Extended Bose–Hubbard model on the sawtooth chain at filling 1

Each site of the infinite sawtooth chain (a base chain of A sites, with a tip B joined to both ends of each base bond) holds any number of bosons, n = b†b. An A site (1/2 of all) has 2 tip bonds and 2 base bonds, and a B site has 2 tip bonds.
H = −Σ_tip K_ij − 2 Σ_base K_ij + Σ_tip n_i n_j + 2 Σ_base n_i n_j + Σ u_i, with K_ij = b_i†b_j + h.c. and u = (5/2)n(n − 1).
Bound e, the lowest energy per site at mean density ⟨n⟩ = 1.

Bounds and percentage ranges are rounded outwards (lower ends down, upper ends up). Gaps and other percentages come from the printed numbers.

Anderson's bound writes H as a sum of overlapping cluster Hamiltonians h, each at least its lowest level. A chemical potential handles the density: replacing u by v = u − 2.5n shifts e by −2.5. Each h conserves N = Σ n, so small N can be diagonalized (levels at or near the minimum are rounded down, to certified floors). For the tail of large N, h is bounded by a sum of one-site floors, since ±K_ij ≤ n_i + n_j, and n_i n_j ≥ 0.
A tip bond, from A to B, has h = −K₁₂ + n₁n₂ + (1/6)v₁ + ½v₂. On |0, 2⟩, |1, 1⟩, |2, 0⟩ it is [0, −√2, 0; −√2, −2/3, −√2; 0, −√2, 0]. For N = 0…6 the lowest levels are 0, −1.917, −2.361, −1.716, −0.098, 2.443, 5.881. For whole n the floor is (5/12)n² − (11/6)n ≥ 2n − 8.75 on A and 1.25n² − 3.5n ≥ 2n − 6 on B, so h ≥ 2N − 14.75, which is at least −0.75 from N = 7 on.
A base bond has h = −2K₁₂ + 2n₁n₂ + (1/3)(v₁ + v₂). On |1, 1⟩, |2, 0⟩ (symmetrized) it is [1/3, −4; −4, 0]. For N = 0…7 the lowest levels are 0, −2.833, −3.8369, −3.011, −0.356, 4.127, 10.437, 18.574. For whole n the floor is (5/6)n² − (11/3)n ≥ 3n − 40/3 on each end, so h ≥ 3N − 80/3, which is at least −2.6667 from N = 8 on.
So e ≥ 2.5 − 2.361 + 1/2 × (−3.8369) ≥ −1.780.

For the star of bonds around an A site, let h be 0.87u − 2.67n at the centre, plus the mean of u − 2.94n − 2K + 2n n_centre over its 2 tip neighbours, plus the mean of 0.13u − 0.27n − 2K + 2n n_centre over its 2 base neighbours. For N = 0…8 the lowest levels are 0, −3.985, −6.046, −7.152, −7.5799, −7.5802, −7.309, −6.837, −6.2, and none is below −5.416 from there to N = 25. For whole n the floor is 2.175n² − 8.845n ≥ 2n − 12.99 on the centre, 1.25n² − 3.72n ≥ 2n − 6.44 on each of 2 tips and 0.1625n² − 1.2975n ≥ 2n − 16.725 on each of 2 tips, so h ≥ 2N − 59.32, which is at least −7.32 from N = 26 on. The stars add up to H with u replaced by u − 2.94n, so e ≥ 2.94 + 1/2 × (−7.5802) ≥ −0.851.

Trial states bound e from above. The best Gutzwiller product of one-site states that was found has probabilities P(0), P(1), … ≈ 0.312, 0.485, 0.177, 0.024, 0.002, <0.001, … with |⟨b⟩| = 0.93 on A, and 0.139, 0.653, 0.197, 0.011, <0.001, … with |⟨b⟩| = 0.89 on B. From its unrounded amplitudes, on-site energy 1.23, neighbours' interaction 1.8359 and hopping −3.3896 give e ≤ −0.323. Products of clusters of 2 and 1 sites, holding 1/2 of the base bonds, give −0.390. Matrix-product states of bond dimension 2, 4, 8 and 12 give −0.612, −0.657, −0.665 and −0.666.

In the table, a cluster's bonds first have equal weights within a class, each with its share of its ends. Then each u, n, K_ij and n_i n_j gets its own weight. The chemical potential is optimized for every entry. Sectors up to the listed N (lower for a row's smaller clusters) are certified one by one, on symmetric states, which hold the lowest level by Perron–Frobenius. A star's rim is the bonds among its tips. An asterisk means that the tail's floor is reached, so a higher N could do better. Gaps from the reweighted bounds to −0.666 are relative to T = 3.52, the size of the hopping energy in the matrix-product state.
clusters | sites | N ≤ | states in the largest sector | e ≥ (equal) | e ≥ (reweighted) | gap | seconds
bonds | 2, 2 | 24 | 25 | −1.780 | −1.758 | 31% | 0.2
triangles | 3 | 13 | 56 | −1.236 | −1.236 | 16% | 0.1
stars | 5, 3 | 25 | 6825 | −0.964 | −0.851* | 5.3% | 6
stars with their rims | 5, 3 | 25 | 11921 | −1.018 | −0.847 | 5.1% | 7

Once averaged over the lattice's symmetries, a state has the same ⟨n⟩, ⟨u⟩ and ⟨K⟩ throughout each class, and reweighting exploits that. The optimum of the equally weighted stars with their rims has these uncertified averages (leaving out a cluster whose bonds' best weights are nearly 0, where any missing share lies):
part | averages | its best share of the class's u or K
α: 1 A site of degree 4 | ⟨n⟩ = 0.96, ⟨u⟩ = 1.48 | 0.84
β: 2 B sites of degree 2 | ⟨n⟩ = 1.02, ⟨u⟩ = 0.96 | 1.00
γ: 2 A sites of degree 2 | ⟨n⟩ = 1.00, ⟨u⟩ = 1.36 | 0.15
2 tip bonds α–β | ⟨K⟩ = 1.73 | 0.84
2 base bonds α–γ | ⟨K⟩ = 1.90 | 0.99
2 tip bonds β–γ | ⟨K⟩ = 1.85 | 0.16
After reweighting, ⟨u⟩ = 1.41 on A sites, ⟨u⟩ = 0.95 on B sites, ⟨K⟩ = 1.77 on tip bonds and ⟨K⟩ = 1.90 on base bonds. Leaving the weights of n, of u or of the bonds unoptimized gives −0.889, −0.953 or −1.010. With all weights free, also making equivalent sites agree on every P(n) up to n = 4 gives −0.846. Thus −0.846 ≤ e ≤ −0.666, and the Gutzwiller bound is too high by 9.7% to 15% of T.

With the hopping scaled by s, using reweighted triangles:
s | e ≥ | Gutzwiller e ≤ | its largest |⟨b⟩|
1/4 | 1.375 | 1.772 | 0.71
1/2 | 0.594 | 1.187 | 0.81
3/4 | −0.289 | 0.480 | 0.87
5/4 | −2.201 | −1.209 | 0.98
3/2 | −3.198 | −2.158 | 1.02
2 | −5.314 | −4.191 | 1.08
As e is concave in s, the true hopping energy at s = 1 is at least (−5.314 + 0.666)/1 = −4.648 and at most (−0.666 − 1.375)/0.75 < −2.721.